Five particles on a line with contact forces, of masses 1, 1, 1, 1 and 1

In the 1D continuum (ħ = 1), five particles with masses 1, 1, 1, 1 and 1 have
H = p₁²/2 + p₂²/2 + p₃²/2 + p₄²/2 + p₅²/2 − 2δ(x₁₂) − 3δ(x₁₃) − 3δ(x₁₄) − δ(x₁₅) − 3δ(x₂₃) − 3δ(x₂₄) − δ(x₂₅) − 4δ(x₃₄).
E is the bottom of the spectrum at zero total momentum, with no exchange symmetry imposed. Here xᵢⱼ = xᵢ − xⱼ.

Final and intermediate bounds are rounded outwards (lower ones down, upper ones up). Percentage gaps come from the printed bounds.

1. Pairs. If the momentum k is conjugate to a separation x, the lowest level of ak² − gδ(x) is −g²/(4a). A sum of such terms is at least the sum of their minima, and repulsions can be dropped. If each particle splits its kinetic energy equally among its attractive pairs, they get a = 1/4, 7/24, 7/24, 3/8, 7/24, 7/24, 3/8, 1/3, and E ≥ −(4/(1/4) + 4·9/(7/24) + 2/(3/8) + 16/(1/3))/4 = −1012/21 ≥ −48.20.

2. Local energy. The kinks of ψ = exp(−(1/2)(2|x₁₂| + 3|x₁₃| + 3|x₁₄| + |x₁₅| + 3|x₂₃| + 3|x₂₄| + |x₂₅| + 4|x₃₄|)) cancel every δ. With the particles in a given order, ψ decays along each gap at a rate that sums the coefficients across it. Let Q = Σ (change of rate at a particle)²/(its mass). With rates in units of 1/2, Hψ/ψ = −(1/8)Q. Up to symmetry, with relative multiplicities marked ×, the orders are
12345 (×2): rates 9, 14, 12, 2; Q = 9² + 5² + 2² + 10² + 2² = 214
12354 (×2): rates 9, 14, 12, 10; Q = 9² + 5² + 2² + 2² + 10² = 214
12534 (×2): rates 9, 14, 12, 10; Q = 9² + 5² + 2² + 2² + 10² = 214
13245 (×2): rates 9, 13, 12, 2; Q = 9² + 4² + 1² + 10² + 2² = 202
13254 (×2): rates 9, 13, 12, 10; Q = 9² + 4² + 1² + 2² + 10² = 202
13425 (×2): rates 9, 13, 9, 2; Q = 9² + 4² + 4² + 7² + 2² = 166
13452 (×2): rates 9, 13, 9, 9; Q = 9² + 4² + 4² + 9² = 194
13524 (×2): rates 9, 13, 13, 10; Q = 9² + 4² + 3² + 10² = 206
13542: rates 9, 13, 13, 9; Q = 9² + 4² + 4² + 9² = 194
15234 (×2): rates 9, 9, 12, 10; Q = 9² + 3² + 2² + 10² = 194
15324 (×2): rates 9, 9, 13, 10; Q = 9² + 4² + 3² + 10² = 206
31245 (×2): rates 10, 13, 12, 2; Q = 10² + 3² + 1² + 10² + 2² = 214
31254 (×2): rates 10, 13, 12, 10; Q = 10² + 3² + 1² + 2² + 10² = 214
31425 (×2): rates 10, 13, 9, 2; Q = 10² + 3² + 4² + 7² + 2² = 178
31524: rates 10, 13, 13, 10; Q = 10² + 3² + 3² + 10² = 218
34125 (×2): rates 10, 12, 9, 2; Q = 10² + 2² + 3² + 7² + 2² = 166
By Barta's inequality the worst order, 31524, gives E ≥ −(1/8)·218 = −27.25.

3. The same ψ as a trial state. An order's weight is its relative multiplicity (1 unless marked) over the product of its rates:
Σ weights = 2/3024 + 2/15120 + 2/15120 + 2/2808 + 2/14040 + 2/2106 + 2/9477 + 2/15210 + 1/13689 + 2/9720 + 2/10530 + 2/3120 + 2/15600 + 2/2340 + 1/16900 + 2/2160 ≤ 0.0061506,
Σ weights·Q = 428/3024 + 428/15120 + 428/15120 + 404/2808 + 404/14040 + 332/2106 + 388/9477 + 412/15210 + 194/13689 + 388/9720 + 412/10530 + 428/3120 + 428/15600 + 356/2340 + 218/16900 + 332/2160 ≥ 1.1730,
so E ≤ −(1/8)·1.1730/0.0061506 = −14375/603 ≤ −23.83.

Result: −27.25 ≤ E ≤ −23.83. Relative to the trial state's total binding, 23.83, the gaps are 102% (equal shares) and 14.4% (local energy). Orders equivalent to 31524 hold 0.96% of ψ², and those equivalent to 13425, with the largest weight, hold 15.4%.

The same argument bounds each pair of fragments. Their largest Q add up to one of these values, each shown for one split:
2345 and 1: 7² + 1² + 7² + 1² = 100
1245 and 3: 6² + 2² + 6² + 2² = 80
1234 and 5: 10² + 2² + 2² + 10² = 208
345 and 12: 4² + 4² + 2² + 2² = 40
245 and 13: 4² + 3² + 1² + 3² + 3² = 44
125 and 34: 3² + 3² + 4² + 4² = 50
124 and 35: 5² + 1² + 6² = 62
So the break-up threshold is at least −(1/8)·208 = −26, which is too low for −23.83 to prove binding.

Second case. Five particles with masses 1, 1, 1, 1 and 1 have
H = p₁²/2 + p₂²/2 + p₃²/2 + p₄²/2 + p₅²/2 − 2δ(x₁₂) − 6δ(x₁₅) − 6δ(x₂₅) − 6δ(x₃₄) − δ(x₃₅) − δ(x₄₅).

1. Pairs. If each particle splits its kinetic energy equally among its attractive pairs, they get a = 1/2, 3/8, 3/8, 1/2, 3/8, 3/8, and E ≥ −(4/(1/2) + 2·36/(3/8) + 36/(1/2) + 2/(3/8))/4 = −208/3 ≥ −69.34.

2. Local energy. The kinks of ψ = exp(−(1/2)(2|x₁₂| + 6|x₁₅| + 6|x₂₅| + 6|x₃₄| + |x₃₅| + |x₄₅|)) cancel every δ. With rates in units of 1/2, Hψ/ψ = −(1/8)Q. Up to symmetry, with relative multiplicities marked ×, the orders are
12345 (×2): rates 8, 12, 19, 14; Q = 8² + 4² + 7² + 5² + 14² = 350
12354 (×2): rates 8, 12, 19, 7; Q = 8² + 4² + 7² + 12² + 7² = 322
12534 (×2): rates 8, 12, 2, 7; Q = 8² + 4² + 10² + 5² + 7² = 254
13245 (×2): rates 8, 15, 19, 14; Q = 8² + 7² + 4² + 5² + 14² = 350
13254 (×2): rates 8, 15, 19, 7; Q = 8² + 7² + 4² + 12² + 7² = 322
13425 (×2): rates 8, 15, 10, 14; Q = 8² + 7² + 5² + 4² + 14² = 350
13452 (×2): rates 8, 15, 10, 8; Q = 8² + 7² + 5² + 2² + 8² = 206
13524 (×2): rates 8, 15, 15, 7; Q = 8² + 7² + 8² + 7² = 226
13542: rates 8, 15, 15, 8; Q = 8² + 7² + 7² + 8² = 226
15234 (×2): rates 8, 10, 2, 7; Q = 8² + 2² + 8² + 5² + 7² = 206
15324 (×2): rates 8, 10, 15, 7; Q = 8² + 2² + 5² + 8² + 7² = 206
31245 (×2): rates 7, 15, 19, 14; Q = 7² + 8² + 4² + 5² + 14² = 350
31254 (×2): rates 7, 15, 19, 7; Q = 7² + 8² + 4² + 12² + 7² = 322
31425 (×2): rates 7, 15, 10, 14; Q = 7² + 8² + 5² + 4² + 14² = 350
31524: rates 7, 15, 15, 7; Q = 7² + 8² + 8² + 7² = 226
34125 (×2): rates 7, 2, 10, 14; Q = 7² + 5² + 8² + 4² + 14² = 350
By Barta's inequality a worst order, 12345, gives E ≥ −(1/8)·350 = −43.75.

3. The same ψ as a trial state.
Σ weights = 2/25536 + 2/12768 + 2/1344 + 2/31920 + 2/15960 + 2/16800 + 2/9600 + 2/12600 + 1/14400 + 2/1120 + 2/8400 + 2/27930 + 2/13965 + 2/14700 + 1/11025 + 2/1960 = 1/168 ≤ 0.0059524,
Σ weights·Q = 700/25536 + 644/12768 + 508/1344 + 700/31920 + 644/15960 + 700/16800 + 412/9600 + 452/12600 + 226/14400 + 412/1120 + 412/8400 + 700/27930 + 644/13965 + 700/14700 + 226/11025 + 700/1960 = 1229/784 ≥ 1.5676,
so E ≤ −(1/8)·1.5676/0.0059524 ≤ −32.91.

Result: −43.75 ≤ E ≤ −32.91. Relative to the trial state's total binding, 32.91, the gaps are 111% (equal shares) and 32.9% (local energy). Orders equivalent to 12345 hold 1.3% of ψ², and those equivalent to 15234, with the largest weight, hold 30.0%.

The same argument bounds each pair of fragments. Their largest Q add up to one of these values, each shown for one split:
2345 and 1: 6² + 7² + 5² + 8² = 174
1245 and 3: 8² + 4² + 1² + 13² = 250
1234 and 5: 2² + 2² + 6² + 6² = 80
345 and 12: 7² + 7² + 2² + 2² = 106
245 and 13: 6² + 1² + 7² = 86
234 and 15: 6² + 6² + 6² + 6² = 144
125 and 34: 8² + 4² + 12² + 6² + 6² = 296
124 and 35: 2² + 2² + 1² + 1² = 10
So the break-up threshold is at least −(1/8)·296 = −37, which is too low for −32.91 to prove binding.

Third case. Five particles with masses 1, 1, 1, 1 and 1 have
H = p₁²/2 + p₂²/2 + p₃²/2 + p₄²/2 + p₅²/2 − δ(x₁₂) − 3δ(x₁₃) − 3δ(x₁₄) − 3δ(x₁₅) − 3δ(x₂₃) − 3δ(x₂₄) − 3δ(x₂₅) − 4δ(x₃₄) − 6δ(x₃₅) − 6δ(x₄₅).

1. Pairs. If each particle splits its kinetic energy equally among its pairs, they get a = 1/4, 1/4, 1/4, 1/4, 1/4, 1/4, 1/4, 1/4, 1/4, 1/4, and E ≥ −(1/(1/4) + 6·9/(1/4) + 16/(1/4) + 2·36/(1/4))/4 = −143.

2. Local energy. The kinks of ψ = exp(−(1/2)(|x₁₂| + 3|x₁₃| + 3|x₁₄| + 3|x₁₅| + 3|x₂₃| + 3|x₂₄| + 3|x₂₅| + 4|x₃₄| + 6|x₃₅| + 6|x₄₅|)) cancel every δ. With rates in units of 1/2, Hψ/ψ = −(1/8)Q. Up to symmetry, with relative multiplicities marked ×, the orders are
12345 (×2): rates 10, 18, 22, 18; Q = 10² + 8² + 4² + 4² + 18² = 520
12354 (×2): rates 10, 18, 22, 16; Q = 10² + 8² + 4² + 6² + 16² = 472
12534 (×2): rates 10, 18, 24, 16; Q = 10² + 8² + 6² + 8² + 16² = 520
13245 (×2): rates 10, 20, 22, 18; Q = 10² + 10² + 2² + 4² + 18² = 544
13254 (×2): rates 10, 20, 22, 16; Q = 10² + 10² + 2² + 6² + 16² = 496
13425 (×2): rates 10, 20, 22, 18; Q = 10² + 10² + 2² + 4² + 18² = 544
13452 (×2): rates 10, 20, 22, 10; Q = 10² + 10² + 2² + 12² + 10² = 448
13524 (×2): rates 10, 20, 20, 16; Q = 10² + 10² + 4² + 16² = 472
13542: rates 10, 20, 20, 10; Q = 10² + 10² + 10² + 10² = 400
15234 (×2): rates 10, 22, 24, 16; Q = 10² + 12² + 2² + 8² + 16² = 568
15324 (×2): rates 10, 22, 20, 16; Q = 10² + 12² + 2² + 4² + 16² = 520
31245 (×2): rates 16, 20, 22, 18; Q = 16² + 4² + 2² + 4² + 18² = 616
31254 (×2): rates 16, 20, 22, 16; Q = 16² + 4² + 2² + 6² + 16² = 568
31425 (×2): rates 16, 20, 22, 18; Q = 16² + 4² + 2² + 4² + 18² = 616
31524: rates 16, 20, 20, 16; Q = 16² + 4² + 4² + 16² = 544
34125 (×2): rates 16, 24, 22, 18; Q = 16² + 8² + 2² + 4² + 18² = 664
By Barta's inequality the worst order, 34125, gives E ≥ −(1/8)·664 = −83.

3. The same ψ as a trial state.
Σ weights = 2/71280 + 2/63360 + 2/69120 + 2/79200 + 2/70400 + 2/79200 + 2/44000 + 2/64000 + 1/40000 + 2/84480 + 2/70400 + 2/126720 + 2/112640 + 2/126720 + 1/102400 + 2/152064 ≤ 0.00039351,
Σ weights·Q = 1040/71280 + 944/63360 + 1040/69120 + 1088/79200 + 992/70400 + 1088/79200 + 896/44000 + 944/64000 + 400/40000 + 1136/84480 + 1040/70400 + 1232/126720 + 1136/112640 + 1232/126720 + 544/102400 + 1328/152064 ≥ 0.20300,
so E ≤ −(1/8)·0.20300/0.00039351 ≤ −64.48.

Result: −83 ≤ E ≤ −64.48. Relative to the trial state's total binding, 64.48, the gaps are 122% (equal shares) and 28.7% (local energy). Orders equivalent to 34125 hold 3.3% of ψ², and those equivalent to 13452, with the largest weight, hold 11.6%.

The same argument bounds each pair of fragments. Their largest Q add up to one of these values, each shown for one split:
2345 and 1: 13² + 5² + 3² + 15² = 428
1245 and 3: 12² + 1² + 1² + 12² = 290
1234 and 5: 10² + 1² + 1² + 10² = 202
345 and 12: 10² + 2² + 12² + 1² + 1² = 250
245 and 13: 9² + 9² + 3² + 3² = 180
234 and 15: 7² + 7² + 3² + 3² = 116
125 and 34: 4² + 2² + 6² + 4² + 4² = 88
124 and 35: 4² + 2² + 6² + 6² + 6² = 128
So the break-up threshold is at least −(1/8)·428 = −53.5, and the cluster is bound by at least 10.98.